22 strictly correlated electrons in an exponential dot

In the continuous plane, 22 electrons have a density ρ ∝ exp(−2r). Pairs at distance d repel with w = 1/d. V is the least mean repulsion of any plan, a joint distribution of the 22 positions with density ρ.

Bounds on V are rounded outwards (lower ones down, upper ones up), and percentages come from the printed numbers unless stated otherwise.

A first bound uses only ∫r²ρ = 22·1.5 = 33. As Σ_{i<j} d² = 22Σ|r_i|² − |Σr_i|², the mean d² of the 231 pairs is at most (2/21)·33 ≈ 3.14, and since w is falling and convex in d², V is at least 231 times w at that d²: V ≥ 130.

Upper bounds. The mean number N(r) within r is 1, 2, … at r = 0.168, 0.251, 0.322, 0.387, 0.450, 0.512, 0.574, 0.637, 0.701, 0.769, 0.839, 0.914, 0.994, 1.08, 1.18, 1.29, 1.41, 1.56, 1.75, 2.00, 2.43. Cut ρ into 2200 thin annuli of equal weight, deal them into 100 equally likely configurations, optimize each one's angles and rotate it at random. Placing electrons at N(r) = t, 1 + t, 2 + t, … for 0 < t < 1 gives V ≤ 214.398, the zigzag t, 2 − t, 2 + t, 4 − t, 4 + t, … gives 214.176, and annealing the deal gives 213.948 (14 s).

Lower bounds. Suppose w ≥ g = u(r) + u(r′) + Σ_{l≤L} K_l(r, r′) cos lθ at all radii and mutual angles θ, where each kernel K_l is positive semidefinite. Summed over all pairs and self-pairs, its term is a sum of squared multipole moments, which average at least those of ρ (zero for l > 0). So V ≥ 21∫ρu + ½∬ρρK₀ − ½Σ∫ρK_l(r, r). A semidefinite program finds g in 22 radial splines, and interval arithmetic checks it everywhere, lowering it slightly where needed. Gaps to the best plan are relative to its repulsion:
L | unknowns | V ≥ | gap | time | g at r = r′ = 0.84
0 | 253 | 150.812 | 30% | 6 s | 0.595
1 | 506 | 190.448 | 11% | 12 s | 0.840 + 0.368 cos θ
2 | 759 | 204.530 | 4.4% | 9 s | 0.984 + 0.576 cos θ + 0.188 cos 2θ
3 | 1012 | 210.220 | 1.7% | 10 s | 1.079 + 0.716 cos θ + 0.300 cos 2θ + 0.101 cos 3θ
4 | 1265 | 212.538 | 0.66% | 15 s | 1.141 + 0.809 cos θ + 0.372 cos 2θ + 0.160 cos 3θ + 0.052 cos 4θ
6 | 1771 | 213.704 | 0.11% | 28 s | 1.212 + 0.929 cos θ + 0.471 cos 2θ + 0.240 cos 3θ + 0.113 cos 4θ + 0.045 cos 5θ + 0.012 cos 6θ
8 | 2277 | 213.762 | 0.087% | 42 s | 1.225 + 0.950 cos θ + 0.490 cos 2θ + 0.256 cos 3θ + 0.126 cos 4θ + 0.055 cos 5θ + 0.019 cos 6θ + 0.005 cos 7θ
12 | 3289 | 213.775 | 0.081% | 100 s | 1.225 + 0.951 cos θ + 0.490 cos 2θ + 0.256 cos 3θ + 0.126 cos 4θ + 0.055 cos 5θ + 0.020 cos 6θ + 0.005 cos 7θ + 0.001 cos 8θ + 0.001 cos 9θ + 0.001 cos 11θ
Terms of g under 0.0005 in size are left out.

So 213.775 ≤ V ≤ 213.948. What follows is uncertified. In the best plan, multipole fluctuations account for 5% of the unrounded gap (l = 1), 9% (l = 2), 3% (l = 3) and 4% (l = 4). The rest is any other l, w − g on the plan's pairs, and discretization.

The bound's derivative approximates the Kantorovich potential v = δV/δρ; a trap −v would balance the repulsion. The last three columns are averages over the best plan, for an electron at r and for the count within r:
r | N(r) | ρ | v − v(3.4) | r² × outward force | distance to nearest neighbour | count's variance
0.071 | 0.20 | 12 | 26.9 | 0.03 | 0.32 | 0.2
0.13 | 0.63 | 11 | 26.4 | 0.16 | 0.32 | 0.2
0.32 | 2.98 | 7.4 | 23.7 | 1.72 | 0.34 | 0.2
0.46 | 5.17 | 5.6 | 21.2 | 3.80 | 0.37 | 0.5
0.61 | 7.58 | 4.1 | 18.6 | 6.49 | 0.41 | 0.6
0.76 | 9.87 | 3.1 | 16.1 | 9.10 | 0.47 | 0.4
0.93 | 12.21 | 2.2 | 13.6 | 11.86 | 0.55 | 0.3
1.1 | 14.20 | 1.6 | 11.5 | 14.30 | 0.64 | 0.5
1.4 | 16.92 | 0.85 | 8.37 | 17.38 | 0.79 | 0.7
1.8 | 19.23 | 0.38 | 5.41 | 19.59 | 1.0 | 0.5
2.7 | 21.36 | 0.063 | 1.62 | 21.25 | 1.7 | 0.2
3.4 | 21.81 | 0.016 | 0 | 21.30 | 2.2 | 0.2

How closely the rounded series for g follow w at r = r′ = 0.84 (rounded and not yet lowered, they can slightly exceed it):
θ | w | L = 1 | L = 2 | L = 4 | L = 12
15° | 4.560 | 1.195 | 1.703 | 2.384 | 2.823
30° | 2.300 | 1.159 | 1.577 | 2.002 | 2.159
45° | 1.555 | 1.100 | 1.391 | 1.548 | 1.556
60° | 1.190 | 1.024 | 1.178 | 1.174 | 1.186
75° | 0.978 | 0.935 | 0.970 | 0.941 | 0.977
90° | 0.842 | 0.840 | 0.796 | 0.821 | 0.842
105° | 0.750 | 0.745 | 0.672 | 0.749 | 0.749
120° | 0.687 | 0.656 | 0.602 | 0.685 | 0.688
150° | 0.616 | 0.521 | 0.579 | 0.600 | 0.614
180° | 0.595 | 0.472 | 0.596 | 0.596 | 0.593

Each program's dual is a relaxed pair distribution. In any plan 22 + 2⟨Σ_{i<j} cos lθ⟩ is a mean square, but these distributions need to keep it nonnegative only for l ≤ L:
l | L = 1 | L = 2 | L = 4 | L = 12 | plan
1 | 0.5 | 0.2 | 0.3 | 0.04 | 0.04
2 | −428 | 2.2 | 1.1 | 1.8 | 2.4
3 | 82 | −403 | 2.3 | 1.0 | 0.5
4 | 447 | 106 | 6 | 6 | 8
5 | −74 | 51 | −298 | 6 | 1.9
6 | −366 | 393 | 139 | 12 | 21